Density-matrix bounds for H₂NBH⁻ as the B–N bond stretches, (8e, 7o)

The model geometry is planar Cs, with these bond lengths in Å: B–N 1.45; B–H1 1.28; N–H2 1.01; N–H3 1.02. Angles: H2–N–B 121°, H3–N–B 128°, H1–B–N 102°. Dihedral: H2–N–B–H1 180°. From there B–N is set to r = 1.2, 1.45, 1.7, 2.1, 2.5, 2.9 and 3.6 Å, the pieces moving rigidly. At each point H is the Coulomb Hamiltonian of 8 electrons in the 7 natural orbitals of a ¹A′ CASSCF/cc-pVDZ solution, with 4 inner orbitals (4 a′) kept full. This finite model is defined by its integrals in double precision, and its lower bounds say nothing about the continuum.

Orbitals at 1.45 Å (Cs labels; main atomic weights):
1 (a′): on B; B 2s 59%, B 2p 32%
2 (a′): σ(B–N); N 2p 34%, B 2p 31%, N 2s 14%
3 (a′): σ(B–H1); H1 1s 43%, B 2p 36%
4 (a″): π(B–N); N 2p 85%, B 2p 14%
5 (a″): π*(B–N); B 2p 55%, N 2p 13%, non-valence 32%
6 (a′): σ*(B–H1); H1 1s 41%, B 2p 39%
7 (a′): σ*(B–N); B 2p 47%, N 2p 17%

E(r) is H's lowest singlet eigenvalue, in millihartree (mEh) from −80.778 hartree. The correlation energy will mean its depth below the restricted Hartree–Fock solution of H that is reached from Φ, the closed-shell determinant of these orbitals with most weight in that state. How do the lower bounds hold up along this path, and do MP2 or coupled cluster fall below them?

Energy bounds are rounded outwards (lower ones down, upper ones up), and MP2, CCSD and CCSD(T) energies towards E. The bounds' gaps, and the percentages that follow, come from the printed numbers.

⟨H⟩ is linear in the one- and two-electron density matrices (the moments), so its minimum under conditions that every state obeys is a lower bound, here certified in interval arithmetic. The minimizing moments are called the optimum. With annihilators a, occupations n = a†a and their total N, ⟨B†B⟩ ≥ 0 for any linear combination B of monomials aa (D), a†a† (Q) or a†a (G). For aaa (T1) or a†aa (T2), the three-electron terms cancel in ⟨B†B + BB†⟩ ≥ 0. The moments are spin-invariant, and obey the sum rules ⟨X(N − 8)⟩ = ⟨XS_z⟩ = 0 for X = 1 or a†a.

Full CI gives the trial state Ψ (¹A′), which is numerically exact, so the gaps below are the lower bounds' own slack.
r | natural occupations | weight of Φ | correlation energy | E ≤
1.2 Å | 2.00 1.99 1.98 1.98 0.02 0.02 0.01 | 0.97 | 50.0 | 13.647
1.45 Å | 2.00 1.98 1.98 1.98 0.03 0.02 0.02 | 0.97 | 56.5 | −56.143
1.7 Å | 2.00 1.98 1.97 1.97 0.03 0.03 0.02 | 0.96 | 61.7 | −41.073
2.1 Å | 2.00 1.98 1.97 1.96 0.04 0.03 0.02 | 0.96 | 65.3 | 9.606
2.5 Å | 2.00 1.98 1.98 1.96 0.04 0.02 0.02 | 0.96 | 64.1 | 50.589
2.9 Å | 2.00 1.98 1.98 1.97 0.03 0.02 0.02 | 0.96 | 60.8 | 78.368
3.6 Å | 2.00 1.98 1.98 1.98 0.02 0.02 0.02 | 0.97 | 55.2 | 106.455

Lower bounds, with each gap as a share of the correlation energy:
r | DQ | DQG | DQG+T1 | DQG+T1+T2
1.2 Å | −88.7 (205%) | 9.79 (7.7%) | 12.496 (2.3%) | 13.592 (0.11%)
1.45 Å | −171.2 (204%) | −59.89 (6.6%) | −57.369 (2.2%) | −56.250 (0.19%)
1.7 Å | −168.5 (207%) | −44.73 (5.9%) | −42.397 (2.1%) | −41.250 (0.29%)
2.1 Å | −122.3 (202%) | 6.40 (4.9%) | 8.271 (2.0%) | 9.407 (0.30%)
2.5 Å | −71.6 (191%) | 47.97 (4.1%) | 49.555 (1.6%) | 50.449 (0.22%)
2.9 Å | −31.6 (181%) | 76.449 (3.2%) | 77.661 (1.2%) | 78.269 (0.16%)
3.6 Å | 13.3 (169%) | 105.476 (1.8%) | 106.086 (0.67%) | 106.387 (0.12%)
mean seconds | 0.05 | 0.1 | 0.2 | 1.4

Next is the DQG optimum, uncertified. An eigenvalue is the least value of a condition's mean square over B with coefficients of norm 1 (– if above −10⁻⁵).
r | DQG gap | largest difference from Ψ's occupations | T1 eigenvalue | T2 eigenvalue | gap closed by T1
1.2 Å | 3.857 | 0.0038 | −0.0025 | −0.0034 | 70%
1.45 Å | 3.747 | 0.0041 | −0.0027 | −0.0037 | 67%
1.7 Å | 3.657 | 0.0040 | −0.0029 | −0.0041 | 64%
2.1 Å | 3.206 | 0.0039 | −0.0030 | −0.0042 | 58%
2.5 Å | 2.619 | 0.0047 | −0.0026 | −0.0039 | 61%
2.9 Å | 1.919 | 0.0034 | −0.0024 | −0.0035 | 63%
3.6 Å | 0.979 | 0.0011 | −0.0017 | −0.0031 | 62%

At 1.2 Å, where the DQG gap is largest in mEh, Ψ has the leading weights |2222000⟩ 0.974, |2202020⟩ 0.0089, |2220200⟩ 0.0074 (digits are occupations of that point's natural orbitals, in order). The DQG optimum violates T1, for example on orbitals 1 [on B], 3 [σ(B–H1)] and 6 [σ*(B–H1)]. For B = a₆↑a₃↑a₁↓ (braces are anticommutators), {B†, B} = n₁↓n₃↑n₆↑ + (1−n₁↓)(1−n₃↑)(1−n₆↑) = 1 − n₁↓ − n₃↑ − n₆↑ + n₁↓n₃↑ + n₁↓n₆↑ + n₃↑n₆↑ has the mean 0.0004 in Ψ, but −0.0004 in that optimum. Alone, this inequality gives E ≥ 9.87, closing 2.1% of the gap.

That optimum also violates T2, for example on orbitals 2 [σ(B–N)], 3 [σ(B–H1)] and 7 [σ*(B–N)]. Take B₁ = a†₃↓a₇↑a₂↑ and B₂ = a†₃↓a₇↑a₃↑.
rounded mean of | Ψ | DQG
{B₁†, B₁} = n₂↑(1−n₃↓)n₇↑ + (1−n₂↑)n₃↓(1−n₇↑) = n₃↓ − n₂↑n₃↓ + n₂↑n₇↑ − n₃↓n₇↑ | 0.0004 | 0.0006
{B₂†, B₂} = n₃↑(1−n₃↓)n₇↑ + (1−n₃↑)n₃↓(1−n₇↑) | 0.0004 | 0.0003
{B₁†, B₂} = [(1−n₃↓)n₇↑ − n₃↓(1−n₇↑)]a†₂↑a₃↑ = −(n₃↓ − n₇↑)a†₂↑a₃↑ | 0.0002 | 0.0010
In the last column the cross term's size exceeds the Cauchy–Schwarz limit √(0.0006×0.0003) = 0.0004. For B = B₁ − B₂, ⟨B†B + BB†⟩ = 0.0006 + 0.0003 − 2×0.0010 = −0.0011, against 0.0004 in Ψ. Alone, this 2×2 block gains next to nothing.

At 1.45 Å, Ψ has the leading weights |2222000⟩ 0.969, |2220200⟩ 0.0079, |2202020⟩ 0.0058. The DQG optimum violates T1, for example on orbitals 2 [σ(B–N)], 3 [σ(B–H1)], 6 [σ*(B–H1)] and 7 [σ*(B–N)]. Take B₁ = a₇↑a₃↑a₂↑ and B₂ = a₆↑a₃↑a₂↑.
rounded mean of | Ψ | DQG
{B₁†, B₁} = n₂↑n₃↑n₇↑ + (1−n₂↑)(1−n₃↑)(1−n₇↑) = 1 − n₂↑ − n₃↑ − n₇↑ + n₂↑n₃↑ + n₂↑n₇↑ + n₃↑n₇↑ | 0.0009 | 0.0010
{B₂†, B₂} = n₂↑n₃↑n₆↑ + (1−n₂↑)(1−n₃↑)(1−n₆↑) | 0.0005 | −0.0001
{B₁†, B₂} = [n₂↑n₃↑ − (1−n₂↑)(1−n₃↑)]a†₇↑a₆↑ = −(1 − n₂↑ − n₃↑)a†₇↑a₆↑ | 0.0003 | 0.0011
The last column's −0.0001 for B₂ is already impossible, and the cross term makes it worse. For B = B₁ − B₂, ⟨B†B + BB†⟩ = 0.0010 − 0.0001 − 2×0.0011 = −0.0013, against 0.0008 in Ψ. Alone, this 2×2 block gives E ≥ −59.85, closing 1.1% of the gap.

That optimum also violates T2, for example on orbitals 2 [σ(B–N)], 3 [σ(B–H1)] and 7 [σ*(B–N)]. Take B₁ = a†₂↓a₇↑a₃↑ and B₂ = a†₃↓a₇↑a₃↑.
rounded mean of | Ψ | DQG
{B₁†, B₁} = (1−n₂↓)n₃↑n₇↑ + n₂↓(1−n₃↑)(1−n₇↑) = n₂↓ − n₂↓n₃↑ − n₂↓n₇↑ + n₃↑n₇↑ | 0.0082 | 0.0073
{B₂†, B₂} = n₃↑(1−n₃↓)n₇↑ + (1−n₃↑)n₃↓(1−n₇↑) | 0.0024 | 0.0010
{B₁†, B₂} = −[n₃↑n₇↑ − (1−n₃↑)(1−n₇↑)]a†₃↓a₂↓ = (1 − n₃↑ − n₇↑)a†₃↓a₂↓ | 0.0042 | 0.0033
In the last column the cross term's size exceeds the Cauchy–Schwarz limit √(0.0073×0.0010) = 0.0027. For B = B₁ − 2B₂, ⟨B†B + BB†⟩ = 0.0073 + 4×0.0010 − 4×0.0033 = −0.0019, against 0.0010 in Ψ. Alone, this 2×2 block gains next to nothing.

At 3.6 Å, Ψ has the leading weights |2222000⟩ 0.970, |2202110⟩ 0.0052, |2022002⟩ 0.0041. The DQG optimum violates T1, for example on orbitals 2 [N 2pπ], 4 [on N] and 7 [outer N p]. For B = a₇↑a₄↑a₂↑, {B†, B} = n₂↑n₄↑n₇↑ + (1−n₂↑)(1−n₄↑)(1−n₇↑) = 1 − n₂↑ − n₄↑ − n₇↑ + n₂↑n₄↑ + n₂↑n₇↑ + n₄↑n₇↑ has the rounded mean 0.0000 in Ψ, but −0.0008 in that optimum. Alone, this inequality, the better of two tried, gives E ≥ 105.610, closing 14% of the gap.

MP2, CCSD (iterated from the CISD amplitudes) and CCSD(T) are floating-point values for the same H, on the restricted Hartree–Fock solution that Φ relaxes to.
r | HOMO–LUMO gap (hartree) | MP2 | CCSD | CCSD(T)
1.2 Å | 0.81 | 25.3 | 13.776 | 13.690
1.45 Å | 0.79 | −43.2 | −55.93 | −56.064
1.7 Å | 0.82 | −27.2 | −40.75 | −40.952
2.1 Å | 0.77 | 23.8 | 10.05 | 9.765
2.5 Å | 0.77 | 64.5 | 50.94 | 50.732
2.9 Å | 0.80 | 91.7 | 78.560 | 78.476
3.6 Å | 0.76 | 119.0 | 106.523 | 106.517
All the values shown lie above the upper bounds, and so above E.

One point's lower bound and another's upper bound enclose E(3.6 Å) − E(1.45 Å), which the trial energies put at 162.598.
conditions | at least | at most | width over that
DQG | 105.476 − (−56.143) = 161.619 | 106.455 − (−59.89) = 166.345 | 2.9%
DQG+T1 | 106.086 − (−56.143) = 162.229 | 106.455 − (−57.369) = 163.824 | 0.98%
DQG+T1+T2 | 106.387 − (−56.143) = 162.53 | 106.455 − (−56.250) = 162.705 | 0.11%
DQG proves that 1.45 Å is the lowest of these points in this orbital space, whereas DQ cannot rule out 1.2 Å, 1.7 Å, 2.1 Å or 2.5 Å.